The best order of 6 unequal ions on a ring

6 classical particles move on a circle of radius 1: 1 of kind A (charge q = 3), 3 of kind B (charge q = 4), 1 of kind C (charge q = 6) and 1 of kind D (charge q = 9). A pair at chord distance r adds qq′/r. Find the order in the ground state, and enclose its energy E₀.

Bounds, including the cost of other orders, are rounded outwards (lower ones down, upper ones up), and the closest rival's energy down and its slack up. Percentages come from the printed bounds.

Clusters first. Each pair is best off diametrically opposite, which gives AB 3 × 6, AC 1 × 9, AD 1 × 13.5, BB 3 × 8, BC 3 × 12, BD 3 × 18, CD 1 × 27. So E₀ ≥ 181.5. The sum of a triple's three such pair energies has the minimum (certified as below) ABB 23.051 (×3), ABC 30.938 (×3), ABD 42.503 (×3), ACD 56.052 (×1), BBB 27.713 (×1), BBC 36.823 (×3), BBD 50.162 (×3), BCD 65.133 (×3). Each pair lies in 4 triples, and dividing the total by 4 gives E₀ ≥ 207.39. The 15 clusters of 4, divided by 6, give 227.84. The 6 clusters of 5, divided by 4, give 244.93.

In a fixed cyclic order a pair's angle θ stays between 0 and 2π, and with r = 2 sin(θ/2) its energy has a second derivative of at least (1/8)qq′. Under shifts δ with Σqδ = 0, the pairs' Taylor terms ½ × (1/8)qq′(δ − δ′)² add up to (15/8)Σqδ², as Σq = 30. So trial angles with net torques G (per radian) bound their whole order by E ≥ E_trial − Σ (2/15)G²/q. Take ABCBBD at 0, 48.4, 108.9, 169.6, 222.8, 294.2 degrees. For each later particle, a row gives the distance, the pair energy and the torque on that particle, each calculated from the angles.
A₁ | 0.82, 14.63689, 16.284 | 1.627, 11.06183, 3.952 | 1.992, 6.0248, 0.274 | 1.862, 6.4443, −1.263 | 1.086, 24.85389, −19.209
B₂ | 1.008, 23.82021, 20.423 | 1.742, 9.18259, 2.587 | 1.998, 8.00956, 0.196 | 1.679, 21.43827, −6.935
C₃ | 1.011, 23.74917, 20.28 | 1.676, 14.31648, 4.658 | 1.998, 27.0289, −0.626
B₄ | 0.896, 17.86675, 17.84 | 1.771, 20.32994, 5.337
B₅ | 1.167, 30.84615, 21.463
particle | G | slack
A₁ | −0.038 | 6.4×10⁻⁵
B₂ | 0.013 | 5.6×10⁻⁶
C₃ | 0.063 | 8.8×10⁻⁵
B₄ | −0.036 | 4.3×10⁻⁵
B₅ | −0.032 | 3.4×10⁻⁵
D₆ | 0.03 | 1.3×10⁻⁵
The rows' pair energies sum to 63.02171 + 62.45063 + 65.09455 + 38.19669 + 30.84615. The minimum for ABCBBD is therefore in [259.60948, 259.60974].

trial for ABCBBD | lower | upper | gap/E₀
equal spacing | 244 | 262 | 6.9%
equilibrium rounded to 5° | 259.14 | 259.67 | 0.20%
equilibrium rounded to 1° | 259.574 | 259.616 | 0.016%
equilibrium rounded to 0.1° | 259.60948 | 259.60974 | 0.00010%
Measured from the final upper bound, the cluster bounds leave 30%, 20%, 12% and 5.7%.

The closest rival, ACBBBD, taken at 0, 56.6, 117.1, 169.4, 222.2, 293.6, has the torques 0.0203, −0.0036, −0.0465, 0.0365, 0.0415, −0.0482, so it can't go below its energy less its slack, 259.61773 − 0.00023 = 259.6175. Certifying all 10 orders (up to rotation and reflection) at their equilibria, in interval arithmetic, took 0.02 s.
rank | order | spacings, each to the nearest degree | E, at least
1 | ABCBBD | 48, 61, 61, 53, 71, 66 | 259.609697
2 | ACBBBD | 57, 60, 52, 53, 71, 66 | 259.61770
3 | ABBCBD | 48, 52, 61, 62, 72, 66 | 259.6654
4 | ABDBBC | 48, 71, 71, 53, 61, 55 | 259.6866
5 | ABBDBC | 47, 53, 71, 72, 61, 55 | 259.756
6 | ABCBDB | 47, 60, 62, 72, 71, 48 | 259.797
7 | ABBBCD | 48, 52, 52, 61, 81, 66 | 259.936
8 | ABBBDC | 47, 52, 53, 71, 81, 56 | 260.019
9 | ABBCDB | 47, 52, 61, 81, 71, 48 | 260.081
10 | ABBDCB | 47, 52, 71, 81, 61, 47 | 260.096
The first equilibrium's energy is at most 259.609698. So 259.609697 ≤ E₀ ≤ 259.609698, and the ground state is ABCBBD. Any inequivalent order costs at least 0.0080 more, about 0.0031% of E₀.